Bounds on the magnetization curve of the spin-1/2 Heisenberg antiferromagnet on a bond-depleted triangular lattice, J = (1, 3/4, 1/2, 3/4)

Spins 1/2 sit on an infinite triangular lattice with 1/12 of its bonds removed. Its 2D cell has four sites (A, B, C1, C2), and C1(1,0) is C1 shifted by (1,0) cells. Each cell's eleven bonds form four symmetry classes:
class 1, J₁ = 1: A–C1, A–C1(1,0), A–C2, A–C2(1,0) (making one-dimensional strands)
class 2, J₂ = 3/4: B–C1, B–C1(1,0), B–C2(0,−1), B–C2(1,−1) (making one-dimensional strands)
class 3, J₃ = 1/2: A–B, A–B(0,1) (making chains)
class 4, J₄ = 3/4: C1–C2 (making dimers)
H = Σ J Sᵢ·Sⱼ − h Σ Sᶻᵢ counts each bond once, with ħ = 1. Bound the ground-state energy per site e at every h ≥ 0, and the field h* at which all spins become polarized.

Decimal bounds and ranges are rounded outwards (lower ends down, upper ends up), the cone's coefficient of sin²θ up and its highest h down. Gaps and the trial energy's size come from the rounded bounds.

Let c₁, c₂, c₃, c₄ be the mean of ⟨S·S⟩ over each class, and m that of ⟨Sᶻ⟩, which by site letter is m = (1/4)m(A) + (1/4)m(B) + (1/2)m(C). Then e = c₁ + (3/4)c₂ + (1/4)c₃ + (3/16)c₄ − hm. A piece with total spin T has Tᶻ ≤ T, so any rising line under its levels, plotted against T, is an operator inequality in Tᶻ. Averaged over the piece's symmetry copies, it holds for these means in any state. S₁, S₂, … are a piece's spins as listed, and a sum of spins shares its letter with its quantum number.

The bond A–C1 has levels −3/4, 1/4 at T = 0, 1, so c₁ ≥ max[−3/4, m(A) + m(C) − 3/4].
The bond B–C1 likewise gives c₂ ≥ max[−3/4, m(B) + m(C) − 3/4].
The bond A–B likewise gives c₃ ≥ max[−3/4, m(A) + m(B) − 3/4].
The bond C1–C2 likewise gives c₄ ≥ max[−3/4, 2m(C) − 3/4].
(a) On the triangle {A, B, C1}, T = S₁+S₂+S₃ gives S₁·S₂ + S₁·S₃ + S₂·S₃ = (1/2)T(T+1) − 9/8. Its lowest level for each T is −3/4, 3/4 at T = 1/2, 3/2, and Tᶻ averages to m(A) + m(B) + m(C). So
  c₁ + c₂ + c₃ ≥ max[−3/4, (3/2)m(A) + (3/2)m(B) + (3/2)m(C) − 3/2].
(b) The triangle {A, C1, C2} has the levels of (a), and Tᶻ averages to m(A) + 2m(C). So
  2c₁ + c₄ ≥ max[−3/4, (3/2)m(A) + 3m(C) − 3/2].
(c) On the bow tie {C1, A, B, A(−1,0), B(−1,0)}, K = S₂+S₃, L = S₄+S₅, M = K+L and T = S₁+M give 2S₁·M + S₄·S₅ + S₂·S₃ = T(T+1) − M(M+1) + (1/2)L(L+1) + (1/2)K(K+1) − 9/4. Its lowest level for each T is −5/2, −5/2, 5/2 at T = 1/2, 3/2, 5/2, and Tᶻ averages to 2m(A) + 2m(B) + m(C). So
  4c₁ + 4c₂ + 2c₃ ≥ max[−5/2, 10m(A) + 10m(B) + 5m(C) − 10].

Minimizing e under these, with c₁ ≤ 1/4, c₂ ≤ 1/4, c₃ ≤ 1/4, c₄ ≤ 1/4, |m(A)| ≤ 1/2, |m(B)| ≤ 1/2 and |m(C)| ≤ 1/2, gives a broken line:
h | optimal c₁, c₂, c₃, c₄ | optimal m(A), m(B), m(C) | e ≥
0 to 1/2 | 0, −3/4, 1/4, −3/4 | 1/2, 0, 0 | −41/64 − (1/8)h
1/2 to 1 | −1/6, −7/12, 1/4, −5/12 | 1/2, 1/6, 0 | −119/192 − (1/6)h
1 to 11/6 | −1/3, −5/12, 1/4, −1/12 | 1/3, 1/4, 1/12 | −115/192 − (3/16)h
11/6 to 7/2 | −1/2, −3/20, 1/20, 1/4 | 0, 7/20, 1/4 | −177/320 − (17/80)h
7/2 to 31/8 | −1/2, 0, 1/8, 1/4 | 0, 1/2, 1/4 | −27/64 − (1/4)h
above 31/8 | 1/4, 1/4, 1/4, 1/4 | 1/2, 1/2, 1/2 | 35/64 − (1/2)h
As e is concave in h, and its slope is at least −1/2, only the corners need proof, each by a positive combination of the inequalities. For example:
  h = 0: e = (1/8)c₂ + (1/16)(−c₃) + (3/16)(2c₁ + c₄) + (5/16)(2c₁ + 2c₂ + c₃) ≥ −3/32 − 1/64 − 9/64 − 25/64 = −41/64
  h = 11/6: e = (5/24)(c₁ − m(A) − m(C)) + (1/3)(c₂ − m(B) − m(C)) + (1/24)(2c₁ + 2c₂ + 2c₃ − 3m(A) − 3m(B) − 3m(C)) + (5/48)(2c₁ + c₄) + (1/24)(4c₁ + 2c₄ − 3m(A) − 6m(C)) + (1/6)(2c₁ + 2c₂ + c₃) ≥ −5/32 − 1/4 − 1/8 − 5/64 − 1/8 − 5/24 = −181/192
  h = 31/8: e = (3/32)(−m(B)) + (1/8)(c₁ − m(A) − m(C)) + (1/2)(c₂ − m(B) − m(C)) + (1/8)(−c₄) + (1/8)(2c₁ + 2c₂ + 2c₃ − 3m(A) − 3m(B) − 3m(C)) + (5/32)(4c₁ + 2c₄ − 3m(A) − 6m(C)) ≥ −3/64 − 3/32 − 3/8 − 1/32 − 3/8 − 15/32 = −89/64

Trial states give upper bounds. In the cone state the spins have azimuth 0° at A, 45° at B, 210° at C1, 150° at C2, advancing by 0° and 270° per cell along the axes, and one polar angle θ. So e ≤ −0.3299 sin²θ + (35/64) cos²θ − (1/2)h cos θ, which is least at cos θ ≈ 0.2851 h, up to 1.
State 1 has all spins up: c₁ = 1/4, c₂ = 1/4, c₃ = 1/4, c₄ = 1/4 and m = 1/2, so e ≤ 35/64 − (1/2)h.

The pieces are added one at a time below. Gaps are relative to 0.329, the size of the trial energy at h = 0. The last column is what the inequalities allow once e is at most the trial energy, before that is rounded.
h | e ≥ from bonds | with (a) | with (b) | with (c) | e ≤ | gap | m over its saturated value
0 | −1.641 | −1.016 | −0.797 | −0.641 | −0.329 (cone) | 95% | ≤ 0.55
1 | −1.641 | −1.141 | −0.922 | −0.787 | −0.401 (cone) | 117% | ≤ 0.69
2 | −1.641 | −1.266 | −1.047 | −0.979 | −0.615 (cone) | 111% | ≤ 0.83
3 | −1.641 | −1.391 | −1.204 | −1.191 | −0.971 (cone) | 67% | 0.22 to 0.96

Above h = 31/8 the lower bound equals the polarized state's energy, so h* ≤ 31/8. The cone is lower than that state up to h = 3.507. Small tilts εu, with u = 3, 1, −2, −2 on A, B, C1, C2, do better. As Σ(uᵢ − uⱼ)² is 100, 36, 8 and 0 by class, they change a cell's energy by ε²/2 times hΣSᵢuᵢ² − ΣJSᵢSⱼ(uᵢ − uⱼ)² = 9h − 131/4, which is negative for h < 131/36. So 3.638 ≤ h* ≤ 3.875.